Closed-form bounds for a C₂₂H₁₆ hydrocarbon with four hexagons in the Hubbard model

The molecule is C₂₂H₁₆, with the SMILES c1ccc(-c2ccc3ccc(-c4ccccc4)cc3c2)cc1. Its 22 carbons, numbered in that order, have one π orbital each, and the 25 bonds are 1–2–…–17, 18–19–20, 21–22, 1–22, 4–21, 5–20, 8–19, 11–18 and 12–17. The Hamiltonian is H = −t Σ hᵢⱼ + U Σ nᵢ↑nᵢ↓, where hᵢⱼ = Σσ (c†ᵢσ cⱼσ + h.c.) hops along a bond. Here t = 1 and U = 4, so energies are in units of t.

We bracket E₀, the lowest energy of this finite lattice model with 22 π electrons, from the bond graph and its spectrum. Working figures are rounded, while bounds come from interval arithmetic.

Bounds are rounded outwards (lower ones down, upper ones up), and working figures to the nearest. Gaps and percentages come from the printed bounds.

The graph is bipartite, with the 11 atoms 1, 3, 5, 7, 9, 11, 13, 15, 17, 19 and 21 on one sublattice and 11 on the other, so by Lieb's theorem the ground state has spin 0. Its adjacency matrix A has no zero eigenvalues, and the eigenvalues are ±x, where y = x² solves y¹¹ − 25y¹⁰ + 266y⁹ − … − 144 = 0. So x = 2.4229, 2.2143, 2.0304, 1.6751, 1.4142, 1.2313, 1 (three times), 0.7004 and 0.5392. Dropping the repulsion gives E₀ ≥ −2Σx ≥ −30.456.

At half filling the repulsion equals 2Σ(nᵢ − 1)². Give each atom all of its repulsion and half of each hop. Its d neighbours act as one orbital with hopping √d/2, so that star's lowest energy is 1 − √(1 + d). With 16 of degree 2 and six of degree 3, E₀ ≥ −16×0.7321 − 6×1.0000 = −17.7136.

Langer and Mattis's bound splits H − 22 by spin, into two copies of Tσ + Σsᵢ(nᵢσ − ½), where Tσ is one spin's hopping and sᵢ = 2nᵢ,−σ − 1 = ±1 is conserved. With s the diagonal matrix of those signs, each is at least −½tr√(A² + 1 − (As + sA)). Changing sign on one sublattice reverses only the last term, so by concavity it can be dropped:
E₀ ≥ 22 − tr√(A² + 1) ≈ 22 − 2(2.6212 + 2.4296 + 2.2633 + 1.9509 + 1.7320 + 1.5862 + 3×1.4142 + 1.2209 + 1.1361) = −16.3656, and the certified bound is E₀ ≥ −16.366.

For upper bounds, let the two spins fill the negative levels of −A with opposite staggered potentials ±Δ. At Δ = 1.5, with ω = √(x² + Δ²), each eigenvalue ±x contributes −x²/ω to the hopping energy and Δ/ω to the total staggered moment.

x | eigenvalues | ω | x²/ω | Δ/ω
2.4229 | 2 | 2.8496 | 2.0601 | 0.5264
2.2143 | 2 | 2.6745 | 1.8333 | 0.5609
2.0304 | 2 | 2.5244 | 1.6331 | 0.5942
1.6751 | 2 | 2.2485 | 1.2479 | 0.6671
1.4142 | 2 | 2.0615 | 0.9701 | 0.7276
1.2313 | 2 | 1.9406 | 0.7813 | 0.7730
1.0000 | 6 | 1.8028 | 0.5547 | 0.8320
0.7004 | 2 | 1.6555 | 0.2963 | 0.9061
0.5392 | 2 | 1.5940 | 0.1824 | 0.9410

The hopping energy is −21.3372, and the moment per atom is m = 0.74475. Each atom's double occupancy is (1 − mᵢ²)/4, and uneven moments only lower the total, so this spin-density wave's repulsion is at most 22(1 − m²) ≈ 9.7976, and E₀ ≤ −11.539. A self-consistent unrestricted determinant reaches −11.567, with |n↑ − n↓| = 0.77 (7, 9, 18, 20), 0.76 (1, 2, 3, 6, 10, 13, 14, 15, 16, 17, 21, 22), 0.68 (4, 5, 11, 12) and 0.67 (8, 19) on the atoms in brackets.

A product of singlets puts the six-electron ground state on the hexagons {1, 2, 3, 4, 21, 22}, {5, 6, 7, 8, 19, 20} and {12, 13, 14, 15, 16, 17} (at most −3.6687 each) and the two-electron one on 9–10 and 11–18 (2 − √8 = −0.8284 each). The other five bonds average to zero, so E₀ ≤ −12.662.

With the product of singlets, −16.366 ≤ E₀ ≤ −12.662, a gap of 29% of that state's binding energy from separate atoms. The ground state is also a trial state at any other U′, with energy E₀ + (U′ − 4)D, where D = Σ⟨nᵢ↑nᵢ↓⟩. Langer and Mattis's bound is −25.554 at U′ = 1 and −8.217 at U′ = 11, so (−8.217 + 12.662)/7 ≤ D ≤ (−12.662 + 25.554)/3. The mean double occupancy D/22 therefore lies between 0.028 and 0.196.